Quantum bond vibrations in a C₂₂H₁₄ skeleton with five six-membered rings

In a Su–Schrieffer–Heeger model without Coulomb terms, 22 π electrons in all, each of spin ½, move on 22 carbon atoms, bonded along 1–2–3–4–5–6–7–8–9–10–11–12–13–8, 1–22–5, 4–9, 10–17–18–19–20–21–16–17, 11–14–15–16. The one-electron matrix h has −t on each of the 26 bonds, and each t is the coordinate of its own untruncated oscillator, with the potential (t − 1)²/κ and the quantum ω. In units of an unstrained bond's hopping, κ = 1 and ω = 0.2. Enclose the ground energy E, counted from the free oscillators' zero-point energy.

Bounds are rounded outwards (lower ones down, upper ones up), and both terms of a bond's energy are rounded so as to lower it. The tables' gaps come from the printed numbers.

At t = 1, det(x + h) = (x¹¹ + 2x¹⁰ − 11x⁹ − 21x⁸ + 41x⁷ + 75x⁶ − 64x⁵ − 113x⁴ + 40x³ + 70x² − 6x − 13)(x¹¹ − 2x¹⁰ − 11x⁹ + 21x⁸ + 41x⁷ − 75x⁶ − 64x⁵ + 113x⁴ + 40x³ − 70x² − 6x + 13). The occupied Hückel levels are −2.551, −2.257, −1.944, −1.656, −1.464, −1.331, −1.218, −1.067, −0.787, −0.657, −0.535, which before rounding give −30.936. A Lewis structure that doubles 1–22, 2–3, 4–5, 6–7, 8–13, 9–10, 11–12, 14–15, 16–21, 17–18, 19–20, at t = 2, gives E ≤ −11·3 = −33.

At any geometry the electrons' energy is at least −tr|X|, with X = h − μ, and tr|X| ≤ tr(A + XA⁻¹X)/2 for every matrix A > 0. That is quadratic in the t's, so H lies above a set of softened harmonic oscillators. For μ = 0 and a diagonal A, each atom adds −A/2. A bond gains −ct², with c the mean of 1/A on its two atoms, and its ground energy is −c/(1 − κc) + (ω/2)(√(1 − κc) − 1).
A = 2.6, as in McClelland's bound, gives E ≥ −22·1.3 − 26(0.625 + 0.0216) = −45.4116. Better, take A = 2.4 on the 14 atoms with two bonds and 2.8 on the eight atoms with three bonds:
nine bonds of type 2–2: c = 5/12, 1 − κc = 7/12, energy −0.7143 − 0.0237
ten bonds of type 2–3: c = 65/168, 1 − κc = 103/168, energy −0.6311 − 0.0217
seven bonds of type 3–3: c = 5/14, 1 − κc = 9/14, energy −0.5556 − 0.0199
So E ≥ −(14·2.4 + 8·2.8)/2 − 9·0.738 − 10·0.6528 − 7·0.5755 = −45.1985.

From above, relaxing the bonds to t = 1 + κp, with p the bond order, moves the levels to −3.97, −3.58, −3.14, −2.69, −2.34, −2.16, −1.93, −1.65, −1.39, −1.12, −0.98, at an elastic cost of 9.511. From the unrounded levels, that determinant gives E ≤ −40.395, and mixing in states with one phonon and one electron–hole pair gives E ≤ −40.586 (40 ms). The unrounded levels' HOMO–LUMO gap goes from 1.071 to 1.969. The tables give upper minus lower bound relative to the upper bound's gain over Hückel, here 9.650. The choice A = |X|, with μ at the Fermi level, makes the inequality exact at one geometry. At the relaxed one its diagonal is 2.21, 2.20, 2.16, 2.45, 2.47, 2.15, 2.16, 2.45, 2.39, 2.39, 2.45, 2.16, 2.16, 2.16, 2.15, 2.47, 2.45, 2.16, 2.20, 2.21, 2.15, 2.15. The first two rows are worked above, and each later bound is a separate certificate with a full matrix A.
A | E ≥ | gap
a number | −45.4116 | 50%
by number of bonds | −45.1985 | 48%
|X| with every t ≈ 1.59 | −41.547 | 10%
|X| at the relaxed geometry | −41.220 | 6.6%
optimized (7 ms) | −41.204 | 6.4%

At the relaxed geometry the comparison potential touches the true one and is convex, so for classical nuclei that geometry is the global minimum (to 10⁻⁶ in energy). The optimized A leaves frequencies of 0.59 to 0.80 times ω. Against the determinant it loses 0.809, 1.9% of that in the potential's minimum and 98.1% in zero-point energy, while the phonon admixture gains 0.191. Uncertified:
bonds | Hückel p | relaxed t | mean t in the lower bound
1–2, 19–20 | 0.62 | 1.59 | 1.58
1–22, 20–21 | 0.71 | 1.73 | 1.72
2–3, 18–19 | 0.71 | 1.73 | 1.71
3–4, 17–18 | 0.58 | 1.57 | 1.56
4–5, 16–17 | 0.54 | 1.58 | 1.56
4–9, 10–17 | 0.48 | 1.45 | 1.45
5–6, 15–16 | 0.51 | 1.46 | 1.47
5–22, 16–21 | 0.57 | 1.56 | 1.55
6–7, 14–15 | 0.76 | 1.81 | 1.78
7–8, 11–14 | 0.52 | 1.47 | 1.47
8–9, 10–11 | 0.56 | 1.61 | 1.58
8–13, 11–12 | 0.54 | 1.51 | 1.51
9–10 | 0.52 | 1.51 | 1.50
12–13 | 0.75 | 1.78 | 1.76

one change | range of relaxed t | E ≥, relaxed A | E ≥, optimized A | E ≤ | gap
ω = 0.03 | as above | −40.519 | −40.519 | −40.426 | 0.98%
ω = 0.3 | as above | −41.633 | −41.598 | −40.670 | 9.5%
ω = 0.5 | as above | −42.457 | −42.365 | −40.818 | 16%
ω = 1 | as above | −44.519 | −44.188 | −41.117 | 30%
κ = 0.1 | 1.05 to 1.08 | −31.987 | −31.987 | −31.907 | 8.2%
κ = 0.2 | 1.09 to 1.15 | −33.031 | −33.029 | −32.875 | 7.9%
κ = 0.3 | 1.14 to 1.23 | −34.068 | −34.065 | −33.842 | 7.7%
κ = 1.2 | 1.52 to 1.98 | −43.242 | −43.222 | −42.513 | 6.1%
κ = 1.5 | 1.64 to 2.25 | −46.267 | −46.241 | −45.405 | 5.8%